Cutting planes from counting electrons and coupling spins: 7 electrons in 7 orbitals of Ti(CO)₆⁺ with its Ti–C2, Ti–C4, Ti–C6, Ti–C8, Ti–C10 and Ti–C12 bonds stretched to 3.55 Å

Ti(CO)₆⁺, octahedral at the metal, with its Ti–C2, Ti–C4, Ti–C6, Ti–C8, Ti–C10 and Ti–C12 bonds stretched from 1.97 to 3.55 Å. Bond lengths in Å: C10–O11, C12–O13 1.15. We keep 7 electrons in 7 localized ROHF/6-31G orbitals of the doublet, and freeze the other 98. Filled in the mean field: 1 = πy(C10–O11), 2 = πy(C12–O13), 3 = dxy(Ti). Half filled: 4 = dyz(Ti). Empty: 5 = πy*(C10–O11), 6 = πy*(C12–O13), 7 = dxz(Ti).

H = Σ h_pq E_pq + ½ Σ (pq|rs)(E_pq E_rs − δ_qr E_ps), where E_pq = a_p†a_q + b_p†b_q, and a and b annihilate up and down electrons. Our bounds are for this finite model, defined by these rounded integrals, with h_pq = h_qp, (pq|rs) = (qp|rs) = (rs|pq) and all others zero. All energies are in millihartree.
h11 = −1877, h22 = −1877, h33 = −2023, h44 = −2026, h55 = −1407, h66 = −1407, h77 = −2046, h13 = −2, h15 = 65, h23 = 2, h26 = 65, h35 = −14, h36 = 14
(11|11) = 632, (11|22) = 60, (11|33) = 121, (11|44) = 119, (11|55) = 521, (11|66) = 64, (11|77) = 121, (22|22) = 632, (22|33) = 121, (22|44) = 119, (22|55) = 64, (22|66) = 521, (22|77) = 121, (33|33) = 611, (33|44) = 571, (33|55) = 141, (33|66) = 141, (33|77) = 578, (44|44) = 626, (44|55) = 138, (44|66) = 138, (44|77) = 585, (55|55) = 568, (55|66) = 70, (55|77) = 141, (66|66) = 568, (66|77) = 141, (77|77) = 642
(15|15) = 148, (26|26) = 148, (34|34) = 24, (35|35) = 1, (36|36) = 1, (37|37) = 24, (47|47) = 24
(11|13) = 1, (11|15) = −119, (11|26) = 4, (11|35) = −8, (11|36) = −1, (22|15) = 4, (22|23) = −1, (22|26) = −119, (22|35) = 1, (22|36) = 8, (33|13) = 2, (33|15) = 16, (33|23) = −2, (33|26) = 16, (33|35) = 13, (33|36) = −13, (44|13) = 1, (44|15) = 15, (44|23) = −1, (44|26) = 15, (44|35) = 12, (44|36) = −12, (55|13) = −1, (55|15) = 22, (55|26) = 4, (55|35) = −9, (55|36) = −2, (66|15) = 4, (66|23) = 1, (66|26) = 22, (66|35) = 2, (66|36) = 9, (77|13) = 1, (77|15) = 16, (77|23) = −1, (77|26) = 16, (77|35) = 12, (77|36) = −12
(13|15) = −3, (23|26) = 3, (34|45) = 1, (34|46) = −1, (37|57) = 1, (37|67) = −1

How far can a lower bound on the energy E of the lowest doublet be raised by linear inequalities that can be derived by hand, with no new matrix conditions? The variational 2-RDM (two-electron reduced density matrix) lower bound, or bootstrap, is a semidefinite program. Its unknowns are the one- and two-body moments (expectation values), and it minimizes ⟨H⟩ under conditions that the true state meets. The moments that it finds, the minimizer, need not be those of any state. They can be taken real, and averaged over spin rotations and the changes of orbitals' signs that leave H unchanged. For an open shell, averaging over rotations makes the program smaller but the bound weaker. We start with the sum rules ⟨N⟩ = 7, ⟨E_pq N⟩ = 7⟨E_pq⟩ and ⟨S²⟩ = ¾, and with ⟨O†O⟩ ≥ 0 for every O that removes two electrons (the P condition), adds two (Q) or moves one (G). At each step we try several further conditions, and keep the cheapest that gains at least nine tenths as much as the best.

For orbital 1, say, n1 = E11, m1 = 2 − n1, q1 = n1 − 1, S1 is its spin, and z1, s1 and d1 project on zero, single and double occupation. A configuration lists the number of electrons in each orbital. The upper bound comes from a trial state, here the lowest doublet eigenvector, at −8966.958. Its main configurations, with their weights rounded down, are 2220001 53.7%, 2202001 41.2%, 0220201 1.2%, 2020021 1.2%, 0202201 0.97%, 2002021 0.97%. Numbers are computed in floating point unless they are called proved. Proved bounds are rounded outwards. Unproved energies and gains can be off by 1 in their last digit, as we round them so that they add up. Working uses the printed numbers, an expectation value given without working uses the unrounded moments, and a 0 may be a small number rounded.

Step 1. P, Q and G give −8981.586, which leaves a gap of 14.628. We show a few of the moments, rounded, in units of 10⁻³. We mostly pick ones that differ a lot from the trial state's, or that a test below depends on.
moment | meaning | trial state | minimizer
s4 | dyz(Ti) singly occupied | 0 | 595
s7 | dxz(Ti) singly occupied | 1000 | 727
m1n6 | holes in πy(C10–O11) times electrons in πy*(C12–O13) | 2 | 78
m2n5 | holes in πy(C12–O13) times electrons in πy*(C10–O11) | 2 | 78
S4·S5 | spin correlation of dyz(Ti) and πy*(C10–O11) | 0 | −83
S5·S7 | spin correlation of πy*(C10–O11) and dxz(Ti) | 0 | −84
E73² | a pair from dxy(Ti) to dxz(Ti) | 0 | −353
Against the trial state, the minimizer changes the terms of H that move no electrons by −16.60. Among the others, it saves most on moving a pair from dxy(Ti) to dxz(Ti) (−8.46).

To find the numbered tests, we scan thousands of simple inequalities at the minimizer, and pick a few that it breaks, favouring short ones with a large estimated gain.

(1) The spin of πy*(C10–O11) can't pair fully with dxy(Ti), dyz(Ti) and dxz(Ti) at once. They have spin j ≤ 3/2, and its product with a spin ½ is at least −(j + 1)/2. So S5·(S3 + S4 + S7) ≥ −(5/4) s5.
⟨(5/4) s5 + S3·S5 + S4·S5 + S5·S7⟩ = (5/4)(64) + (−62) + (−83) + (−84) = −149, which is impossible. The trial state gives 3.

(2) W = 3 S5·S7 + 2 S4·S5 vanishes unless πy*(C10–O11) has an unpaired electron. If only orbital 7 has one too, W ≥ −9/4, and if only 4 has, W ≥ −3/2. If both have, W is 5/4 in the quartet and −5/4 ± ½√7 in the doublets. So, rounding down, W ≥ −(21/8) s5.
⟨(21/8) s5 + 3 S5·S7 + 2 S4·S5⟩ = (21/8)(64) + 3(−84) + 2(−83) = −250, which is impossible. The trial state gives 6.3.

(3) An odd number of electrons in πy(C10–O11), πy(C12–O13), πy*(C10–O11) and πy*(C12–O13) leaves a net spin. With Y = m1 + m2 − n5 − n6 + 1 and T = S1 − S2 + S5 − S6, Y + 2Tz is odd, so its square is at least 1, and averaging over rotations gives 3Y² + 4T² ≥ 3.
⟨Y²⟩ = ⟨1 + 3 m1 + 3 m2 − n5 − n6 + 2 z1 + 2 z2 + 2 d5 + 2 d6 + 2 m1m2 − 2 m1n5 − 2 m1n6 − 2 m2n5 − 2 m2n6 + 2 n5n6⟩ = 1000 + 3(73) + 3(73) − 115 − 115 + 2(26) + 2(26) + 2(25) + 2(25) + 2(73) − 2(143) − 2(78) − 2(78) − 2(143) + 2(84) = 842
⟨T²⟩ = ⟨¾ s1 + ¾ s2 + ¾ s5 + ¾ s6 − 2 S1·S2 + 2 S1·S5 − 2 S1·S6 − 2 S2·S5 + 2 S2·S6 − 2 S5·S6⟩ = ¾(20) + ¾(20) + ¾(64) + ¾(64) − 2(4) + 2(−2) − 2(16) − 2(16) + 2(−2) − 2(20) = 6
⟨3Y² + 4T² − 3⟩ = 3(842) + 4(6) − 3000 = −450, which is impossible. The trial state gives 0.6.

A condition's cost is its number of Lagrange multipliers: one for an equation or inequality, and r(r + 1)/2 for each spin block with r rows, which makes 3724 for P, Q and G. Its gain is the rise in the bound when we add it and solve again.
condition | cost | gain
(1) alone | 1 | 4.236
(2) alone | 1 | 1.696
(3) alone | 1 | 5.264
(1), (2) and (3) | 3 | 5.942
(2) for every choice of orbitals | 210 | 11.597
We keep (2) for every choice of orbitals, and the gap falls to 3.031.

Step 2. The unit is now 10⁻⁴.
moment | meaning | trial state | minimizer
s3 | dxy(Ti) singly occupied | 1 | 2673
s4 | dyz(Ti) singly occupied | 0 | 5584
m1n6 | holes in πy(C10–O11) times electrons in πy*(C12–O13) | 23 | 379
S5·S7 | spin correlation of πy*(C10–O11) and dxz(Ti) | 0 | −177
E73² | a pair from dxy(Ti) to dxz(Ti) | 0 | −2567

(4) X = −q3 − q4 − q7, or 3 less the electrons in dxy(Ti), dyz(Ti) and dxz(Ti), takes integer values, so X² ≥ X.
⟨X⟩ = ⟨−q3 − q4 − q7⟩ = −1494 − (−1096) − (−795) = 397
⟨X²⟩ = ⟨3 − s3 − s4 − s7 + 2 q3q4 + 2 q3q7 + 2 q4q7⟩ = 30000 − 2673 − 5584 − 8434 + 2(−5042) + 2(−2121) + 2(524) = 31
⟨½X(X − 1)⟩ = ½(31) − ½(397) = −183, which is impossible. The trial state gives 0.5.

(5) An odd number of electrons in πy(C10–O11), πy(C12–O13), πy*(C10–O11) and πy*(C12–O13) leaves a net spin. With Y = m1 + m2 − n5 − n6 + 1 and T = S1 + S2 + S5 + S6, Y + 2Tz is odd, so 3Y² + 4T² ≥ 3.
⟨Y²⟩ = ⟨1 + 3 m1 + 3 m2 − n5 − n6 + 2 z1 + 2 z2 + 2 d5 + 2 d6 + 2 m1m2 − 2 m1n5 − 2 m1n6 − 2 m2n5 − 2 m2n6 + 2 n5n6⟩ = 10000 + 3(612) + 3(612) − 810 − 810 + 2(242) + 2(242) + 2(237) + 2(237) + 2(389) − 2(1182) − 2(379) − 2(379) − 2(1182) + 2(369) = 9240
⟨T²⟩ = ⟨¾ s1 + ¾ s2 + ¾ s5 + ¾ s6 + 2 S1·S2 + 2 S1·S5 + 2 S1·S6 + 2 S2·S5 + 2 S2·S6 + 2 S5·S6⟩ = ¾(128) + ¾(128) + ¾(337) + ¾(337) + 2(−9) + 2(−31) + 2(−25) + 2(−25) + 2(−31) + 2(−113) = 229.5
⟨3Y² + 4T² − 3⟩ = 3(9240) + 4(229.5) − 30000 = −1362, which is impossible. The trial state gives 6.

(6) While πy*(C10–O11) holds one electron, the other orbitals have spin 0 or 1, to make ½ in all. Then S5·S = ½(S² + S5² − (S − S5)²) is ¾ or −¼. So S5·S ≥ −¼ s5.
⟨S5·S⟩ = ⟨¾ s5 + S1·S5 + S2·S5 + S3·S5 + S4·S5 + S5·S6 + S5·S7⟩ = ¾(337) + (−31) + (−25) + (−177) + (−177) + (−113) + (−177) ≈ −447
⟨¼ s5 + S5·S⟩ = ¼(337) + (−447) ≈ −363, which is impossible. The trial state gives 6.2.

A triangle inequality says that the probabilities of an occupation pattern on three spin orbitals and of its opposite have a nonnegative sum.
condition | cost | gain
(4) alone | 1 | 1.121
(5) alone | 1 | 0.580
(6) alone | 1 | 0.873
(3) alone | 1 | 0.000
(1) alone | 1 | 0.311
(4), (5) and (6) | 3 | 1.383
(6) for every choice of orbitals | 7 | 1.704
(4) for every choice of orbitals | 35 | 1.121
all triangle inequalities | 728 | 2.019
The last addition has cut the gain of (3) from 5.264 to 0.000. We keep all triangle inequalities, and the gap falls to 1.012.

Step 3.
moment | meaning | trial state | minimizer
s4 | dyz(Ti) singly occupied | 0 | 2793
S3·S7 | spin correlation of dxy(Ti) and dxz(Ti) | 0 | −1871
S4·S6 | spin correlation of dyz(Ti) and πy*(C12–O13) | 0 | −18
S6·S7 | spin correlation of πy*(C12–O13) and dxz(Ti) | 0 | −22
E73² | a pair from dxy(Ti) to dxz(Ti) | 0 | −361

(7) While πy*(C12–O13) holds one electron, the other orbitals have spin 0 or 1, to make ½ in all. Then S6·S = ½(S² + S6² − (S − S6)²) is ¾ or −¼. So S6·S ≥ −¼ s6.
⟨S6·S⟩ = ⟨¾ s6 + S1·S6 + S2·S6 + S3·S6 + S4·S6 + S5·S6 + S6·S7⟩ = ¾(39) + (−1) + (−18) + (−4) + (−18) + (−9) + (−22) ≈ −43
⟨¼ s6 + S6·S⟩ = ¼(39) + (−43) ≈ −33, which is impossible. The trial state gives 6.2. Mixing in 33/39.2 ≈ 84% of the trial state would repair it, so alone it can close at most that much of the gap.

(8) An orbital that is empty or doubly occupied acts as a spin ½ (Anderson's pseudospin), which adding a pair flips. W = ¼[(n3 − 1)(n7 − 1) − (E37² + E73²)] is a product of the pseudospins of dxy(Ti) and dxz(Ti). It is ¼ or −¾ if neither is singly occupied, and otherwise 0. So W ≤ ¼(1 − s7).
⟨¼(1 − s7) − W⟩ = ⟨¼ − ¼ s7 − ¼ q3q7 + ½ E73²⟩ = 2500 − ¼(9744) − ¼(−256) + ½(−361) = −52.5, which is impossible. The trial state gives 0.

condition | cost | gain
(7) alone | 1 | 0.009
(8) alone | 1 | 0.007
(7) and (8) | 2 | 0.015
(4), (5) and (6) | 3 | 0.038
(7) for every choice of orbitals | 7 | 0.019
(6) for every choice of orbitals | 7 | 0.019
(8) for every choice of orbitals | 42 | 0.007
We keep (4), (5) and (6), and the gap falls to 0.974.

One more scan finds no promising inequality that differs much from the earlier tests, so we stop.

Erdahl's T1 condition is ⟨O†O + OO†⟩ ≥ 0 for any sum O of products of three annihilators. The three-body terms cancel. T2 is like T1, but for products of a creator followed by two annihilators. T2′ extends T2 by letting each of its two squares add its own single annihilators, on any of the same orbitals, to O.
These three additions cost 941, and close 93% of the gap. Leaving out each addition in turn would lose 0.011, 0.674 and 0.038. For comparison, P, Q and G would leave 0.180 with all of T1 at a cost of 6958, or 0.015 with all of T2′ at a cost of 74781. On top of all of T2′, our inequalities would still gain 0.003, so it doesn't imply them all.

For the member of the multiplet with Sz = S, which S₊ annihilates, instead of the average over rotations, P, Q and G alone would cost 10675 and leave an energy gap of 0.325.

For the conditions that we kept, the Lagrange multipliers write H as a constant plus terms with nonnegative expectation values (a sum-of-squares certificate, too long to print). Rounding them and the trial state, checking in exact arithmetic and rounding the result outwards proves −8967.932 ≤ E ≤ −8966.957.
Evaluating the certificate in the trial state shows where the remaining gap is, rounded so as to add up: 0.136 in P, 0.064 in Q, 0.751 in G, 0.006 in (2) for every choice of orbitals, 0.012 in all triangle inequalities and 0.005 in (4), (5) and (6).